Extended Bose–Hubbard model on the square lattice with diagonals at fixed chemical potential: moment bootstrap

Each site of the infinite square lattice with diagonals (both diagonals of every square are bonds) holds any number of bosons, n = b†b. A site has 4 side bonds and 4 diagonal bonds.
H = −Σ_side (b_i†b_j + h.c.) − Σ_diagonal (b_i†b_j + h.c.) + 5 Σ_side n_i n_j + 5 Σ_diagonal n_i n_j + 30 Σ n_i(n_i − 1) − 36 Σ n_i.
Bound e, the lowest energy per site over all particle numbers.

Bounds and proved ranges are rounded outwards (lower ends down, upper ends up). Gaps come from the rounded bounds.

For a first lower bound, dropping (b_i − b_j)†(b_i − b_j) ≥ 0 and n_i n_j ≥ 0 from every bond leaves 30n(n − 1) − 44n on each site. For n = 0, 1, 2, … this convex function starts 0, −44, −28, 48, so e ≥ −44.

Trial states give the upper bounds −17.66 from a mean-field product with ⟨n⟩ = 0.78 and |⟨b⟩| = 0.53; −17.85 from a product of clusters of 4 sites.

The bootstrap works with the moments of a large periodic lattice's ground state, which stays a ground state when averaged over the space group, complex conjugation and the global phase. Let 1 be a neighbour of site 0 across a side bond and 2 be a neighbour across a diagonal bond, and average over the choices. Then
e = −36⟨n⟩ + 30⟨b†²b²⟩ − 4⟨b₀†b₁⟩ − 4⟨b₀†b₂⟩ + 10⟨n₀n₁⟩ + 10⟨n₀n₂⟩.
Minimizing this under constraints that the ground state obeys gives a lower bound. For any operators O, the matrix ⟨O†O′⟩ is positive (positivity), and ⟨[H, O]⟩ = 0 (stationarity). As no O can lower the energy, the matrix G(O, O′) = ½⟨O†[H, O′] + O′†[H, O]⟩ is positive too (stability). For example,
G(b, b) = 36⟨n⟩ − 60⟨b†²b²⟩ + 4⟨b₀†b₁⟩ + 4⟨b₀†b₂⟩ − 20⟨n₀n₁⟩ − 20⟨n₀n₂⟩
G(b†, b†) = −36 + 124⟨n⟩ + 60⟨b†²b²⟩ − 4⟨b₀†b₁⟩ − 4⟨b₀†b₂⟩ + 20⟨n₀n₁⟩ + 20⟨n₀n₂⟩
G(n, n) = 4⟨b₀†b₁⟩ + 4⟨b₀†b₂⟩
G(b², b²) = 12⟨b†²b²⟩ − 120⟨b†³b³⟩ + 8⟨b₀†²b₀b₁⟩ + 8⟨b₀†²b₀b₂⟩ − 40⟨b₀†²b₁†b₀²b₁⟩ − 40⟨b₀†²b₂†b₀²b₂⟩
G(b†b², b†b²) = −24⟨b†²b²⟩ − 144⟨b†³b³⟩ − 60⟨b†⁴b⁴⟩ + 8⟨b₀†²b₀b₁⟩ + 8⟨b₀†²b₀b₂⟩ − 20⟨b₀†²b₁†b₀²b₁⟩ − 20⟨b₀†²b₂†b₀²b₂⟩ + 4⟨b₀†³b₀²b₁⟩ + 4⟨b₀†³b₀²b₂⟩ − 20⟨b₀†³b₁†b₀³b₁⟩ − 20⟨b₀†³b₂†b₀³b₂⟩
G(b†², b†²) = −24 + 832⟨n⟩ + 708⟨b†²b²⟩ + 120⟨b†³b³⟩ − 16⟨b₀†b₁⟩ − 16⟨b₀†b₂⟩ + 160⟨n₀n₁⟩ + 160⟨n₀n₂⟩ − 8⟨b₀†²b₀b₁⟩ − 8⟨b₀†²b₀b₂⟩ + 40⟨b₀†²b₁†b₀²b₁⟩ + 40⟨b₀†²b₂†b₀²b₂⟩
G(b, b†b²) = −24⟨b†²b²⟩ − 60⟨b†³b³⟩ + 4⟨b₀†²b₀b₁⟩ + 4⟨b₀†²b₀b₂⟩ − 20⟨b₀†²b₁†b₀²b₁⟩ − 20⟨b₀†²b₂†b₀²b₂⟩

The first rung is positivity for the operators 1, b₀², b₀³, and b, b† and n on site 0 and its 8 neighbours. Later rungs add stationarity and stability, which grow with the moments in use, and these groups of operators with their adjoints (not counting any that the first rung has):
hops (16 operators): b_i†b_j, n_j on bonds at site 0
far (32 operators): b within two steps
cubics (82 operators): b_i, n_i b_i, n_i b_j, b_i†b_j² on the hops' bonds
pairs (33 operators): b_i², b_i b_j there
quartics (49 operators): b_i†²b_i², b_i†²b_i b_j, n_i n_j there
integers: ⟨O†(n₀ − m)(n₀ − m − 1)O′⟩ is positive, for m = 0…3 and O of degree 2 or less
Each dual certificate is checked in interval arithmetic. Its residual is controlled by a priori bounds ⟨b†ᵏbᵏ⟩ ≤ 1.8, 1.3, 0.39, 0.15, … for k = 1, 2, …, which follow from G(bᵏ, bᵏ) ≥ 0.

Each row keeps the earlier constraints. Where there was a choice, the first column shows the gap that each candidate would leave, and the best was taken. Gaps to −17.85 are relative to the size of the best trial state's hopping energy, which is 2.35.
gap if added | added | moments | largest matrix | e ≥ | gap | seconds (other candidates excluded)
– | first rung | 13 | 10 | −24.31 | 275% | 0.02
– | stationarity and stability | 46 | 10 | −24.31 | 275% | 0.04
hops 130%, far 275%, cubics 77%, pairs 275%, quartics 270%, integers 201% | cubics | 147 | 50 | −19.66 | 77% | 0.2
hops 60%, far 74%, pairs 75%, quartics 57%, integers 77% | quartics | 331 | 59 | −19.18 | 57% | 0.4
hops 41%, far 55%, pairs 55%, integers 52% | hops | 1853 | 75 | −18.82 | 41% | 18
far 40%, pairs 39%, integers 36% | integers | 1853 | 75 | −18.70 | 36% | 20
far 35%, pairs 36% | far | 2697 | 75 | −18.67 | 35% | 51
– | pairs | 2699 | 75 | −18.66 | 34% | 43
The last rung has 106 stationarity equations. Its gap is 84% without stability, 57% without quartics, 49% without hops, 40% without cubics, 38% without integers, 36% without far, 35% without pairs and 35% without stationarity.

Some optimal moments of the first and last rungs follow. They are uncertified, and quantities at an optimum use their unrounded values. Extremizing a moment on the last rung, with the energy held below the best trial state's, proves a range for it. A dash marks a first-rung moment that isn't in e, or a range that wasn't calculated.
moment | first rung | last rung | proved range
⟨n⟩ | 0.90 | 0.75 | 0.62 to 0.89
⟨b†²b²⟩ | 0.000 | 0.023 | 0.003 to 0.040
⟨b₀†b₁⟩ | 0.90 | 0.34 | 0.06 to 0.40
⟨b₀†b₂⟩ | 0.900 | 0.336 | –
⟨n₀n₁⟩ | 0.810 | 0.537 | –
⟨b†³b³⟩ | – | 0.0002 | –
At the last optimum, G(b, b†b²)² ≤ G(b, b) G(b†b², b†b²) reads 0.459² ≤ 7.47 × 0.161. The density is strictly between 0 and 1, which excludes a Mott insulator of integer filling. In all, −18.66 ≤ e ≤ −17.85. Fitted to the last rung's moments, the operator A ≈ b₀ + 3.04n₀b₀ − 0.45 Σ_side b_j − 0.028 Σ_diagonal b_j + 0.13n₀ Σ_side b_j + 0.19n₀ Σ_diagonal b_j − 2.05 Σ_side n_j b_j + 1.32 Σ_diagonal n_j b_j has ⟨A†A⟩ = 0.031 before rounding, against 0.75 for its first term alone, so its square is a nearly tight constraint.

With stationarity, stability, cubics, quartics and hops added, at other chemical potentials:
coefficient of Σ n | e ≥ | trial state's e | ⟨n⟩
−6 | −2.64 | −2.00 | 0.19 to 0.43
−21 | −9.08 | −8.10 | 0.39 to 0.66
−51 | −31.78 | −31.28 | 0.84 to 1.01
−66 | −46.54 | −46.28 | 0.966 to 1.021